Is there a gap in a qutrit chain with the moves 02 ↔ 10, 11 ↔ 12 and 21 ↔ 22?

Each site of an infinite chain has the states |0⟩, |1⟩, |2⟩, and H = Σhᵢ, where hᵢ acts on 2 consecutive sites as P₁ + P₂ + P₃ + P₄, with orthogonal projectors on
P₁: |02⟩ − 2|10⟩
P₂: 3|11⟩ − |12⟩
P₃: |21⟩ − 2|22⟩
P₄: |01⟩
Bound Δ, the infimum of the positive spectrum over all finite defects and domain walls between zero-energy states.

All bounds are rounded outwards (lower ones down, upper ones up). The percentage width comes from the printed bounds, as does the percentage after “at least”, which is rounded down.

The moves conserve the count N(1) + N(2). Up to period 3, the repeating pattern on which no term acts is 0.

Upper bounds. H maps a finite defect in such patterns only to other shapes and positions of it, and any positive level among these is at least Δ. A search of hundreds of defects for low levels gave these examples:
- …000 201 000…, …000 1001 000…, …000 2002 000… and …000 10002 000… form a closed class, which stays in place. On it 5H = [[10,−2,−2,0], [−2,18,0,−2], [−2,0,2,−2], [0,−2,−2,10]]. Here the lowest level is (10 − 4√5)/5 ≤ 0.2112.
- …000 1 000… and …000 2 000… form a closed class, which stays in place. On it 5H = [[9,−2], [−2,1]]. Here the lowest level is (5 − 2√5)/5 ≤ 0.1056.

On 3 sites, h₁+h₂ splits the strings on which it acts into connected classes:
001 (and 1 more with this spectrum): 1
002 010: [[1,−2], [−2,9]]/5, characteristic polynomial 5x² − 10x + 1, eigenvalues (5 − 2√5)/5, (5 + 2√5)/5
011 012: [[19,−3], [−3,11]]/10, eigenvalues 1, 2
020 100: [[1,−2], [−2,4]]/5, eigenvalues 0, 1
021 022 101 102 110 120: [[4,−4,−4,0,0,0], [−4,10,0,−4,0,0], [−4,0,18,0,0,0], [0,−4,0,10,−4,0], [0,0,0,−4,17,−3], [0,0,0,0,−3,1]]/10, characteristic polynomial 3125x⁶ − 18750x⁵ + 41000x⁴ − 39000x³ + 14695x² − 1390x + 32, eigenvalues 0.0345, 0.0898, 0.655, 1.35, …
111 112 121 122: [[18,−3,−3,0], [−3,10,0,−3], [−3,0,3,−4], [0,−3,−4,9]]/10, characteristic polynomial 200x⁴ − 800x³ + 1000x² − 400x + 9, eigenvalues 0.0239, 0.783, 1.22, 1.98
202 210 220: [[1,−2,0], [−2,5,−2], [0,−2,4]]/5, eigenvalues 0, 3/5, 7/5
211 212 221 222: [[11,−3,−4,0], [−3,3,0,−4], [−4,0,10,−4], [0,−4,−4,16]]/10, characteristic polynomial 25x⁴ − 100x³ + 125x² − 50x + 2, eigenvalues 0.0449, 0.704, 1.30, 1.96

Lower bounds. Let εₘ be the least nonzero level of m consecutive terms with open ends. Terms more than 1 apart commute, so their products are ≥ 0, and ‖h‖ ≤ 1. Squaring the block and adding its translates, as Knabe did, then gives Δ ≥ (mεₘ − 1)/(m − 1), which no length below makes positive. More flexibly, a semidefinite program makes Σᵢⱼhᵢhⱼ/(m − |i − j|) − γΣhᵢ/m + Y⊗1 − 1⊗Y ≥ 0 on the block, where Y acts on the excited states of m − 1 terms, within each class of strings that they connect. Over all translates Y cancels and only distant products are missing, so H² ≥ γH and Δ ≥ γ.
m | largest matrix | εₘ ≥ | in the class of | unknowns in Y | γ | seconds
2 | 6 | 0.0239 | 111 | 4 | fails (≈ −0.95) | 0.03
3 | 16 | 0.0217 | 0202 | 53 | fails (≈ −0.14) | 0.06
4 | 40 | 0.0217 | 02020 | 354 | 0.0395 | 0.3
5 | 104 | 0.0217 | 020200 | 2482 | 0.1002 | 5
6 | 304 | 0.0217 | 0202000 | – | not run | 0.2

What mattered at m = 4. Each version of that inequality is limited by a worst block state (uncertified), whose products at distance 0, 1, … add up to about the best γ, in units of its energy. With Y = 0 it has 50, 50, <1, ≈0% of its energy on successive terms, whereas Y forces equal shares.
version | % of its energy in the leading parts of h | products by distance | γ
Y = 0 | P₁: 60, P₂: 37, P₃: 3, the rest: <1 | 1.000, −1.282, 0.001, ≈0 | none
no products beyond distance 1 | P₁: 48, P₄: 46, P₃: 6, the rest: <1 | 1.000, −1.323 | none
full | P₁: 51, P₄: 48, P₃: 1, the rest: <1 | 1.0000, −1.1939, 0.2210, 0.0124 | 0.0395

So 0.1002 ≤ Δ ≤ 0.1056, a width of 5.1% of the upper bound. The level ε₆ ≤ 0.0218, with 23, 60, 17, ≈0, ≈0, ≈0% of its energy on successive terms, lies at least 78% below Δ: the ends put it inside the bulk gap.